Onsager's bound for 140 ions in a round harmonic trap

140 classical point ions move in three dimensions: 50 of kind A (charge q = 3, stiffness s = 1), 40 of kind B (charge q = 3, stiffness s = 3), 20 of kind C (charge q = 1, stiffness s = 6) and 30 of kind D (charge q = 1, stiffness s = 8). A pair at distance r has the energy qq′/r, and the trap gives each particle qsρ²/2, where ρ is its distance from the centre. Enclose the lowest energy E₀.

Bounds are rounded outwards (lower ones down, upper ones up). Percentage gaps come from the printed bounds.

Onsager's idea is to smear each charge over a ball of radius a. By Newton's theorem that can only lower the repulsions, and it adds the self-energy 3q²/(5a). The result is a charged fluid, whose energy is convex in its density, so it can't lie below the fluid's equilibrium.

The fluid. A layer that encloses the charge y balances at ρ³ = y/s, and adds (3/2)(sy²)^(1/3) per unit charge, whose integral is 0.9(sy⁵)^(1/3). Stiffer kinds lie inside, with empty gaps between them.
kind | y | ρ | energy
D | 0 to 30 | 0 to 1.554 | 521.36
C | 30 to 50 | 1.71 to 2.027 | 636.10
B | 50 to 170 | 2.554 to 3.841 | 5890.86
A | 170 to 320 | 5.54 to 6.84 | 8778.64
The total is 15826.96.

Smearing also raises a particle's trap energy by (3/10)qsa². The two costs are least at a³ = q/s, when the ball has the fluid's density, and then total 0.9q²/a. The table uses the unrounded a.
kind | a | cost each | cost in all
A | 1.4422 | 5.61623 | 280.81
B | 1 | 8.1 | 324.00
C | 0.5503 | 1.63541 | 32.71
D | 0.5 | 1.8 | 54.00
Subtracting 691.52 gives E₀ ≥ 15135.4.

The best of 102 numerical descents gives 15135.4 ≤ E₀ ≤ 15181.0. Its particles lie at these ρ:
kind | fluid | crystal | 2a | median distance to the nearest particle of any kind
A | 5.54–6.84 | 50 at 6.15–6.16 | 2.88 | 3.08
B | 2.55–3.84 | 40 at 3.19–3.22 | 2.00 | 1.61
C | 1.71–2.03 | 20 at 1.80–1.81 | 1.10 | 0.92
D | 0.00–1.55 | 5 at 0.54–0.66, 25 at 1.05–1.40 | 1.00 | 0.82

Overlapping balls account for 0.4% of the gap (uncertified, from unrounded values): 76 BB pairs within 2.00, the closest at 1.75 (0.1%); 4 BC pairs within 1.55, the closest at 1.48 (under 0.1%); 70 CD pairs within 1.05, the closest at 0.89 (0.1%) and 87 DD pairs within 1.00, the closest at 0.79 (0.2%). The rest is the smeared crystal's energy above the fluid's. Relative to the correlation energy, 646.0, by which the crystal undercuts the 15826.96 of the fluid, the gap is 7.1%. Other shapes, each at its best size, do no better:
smearing | lower bound | gap
hollow spheres | 15100.9 | 12%
Gaussian clouds | 15111.9 | 11%
balls of one radius, 0.996 | 15049 | 20%

By the virial theorem the trap holds a third of E₀, so in any ground state its energy is between 5045.1 and 5060.4.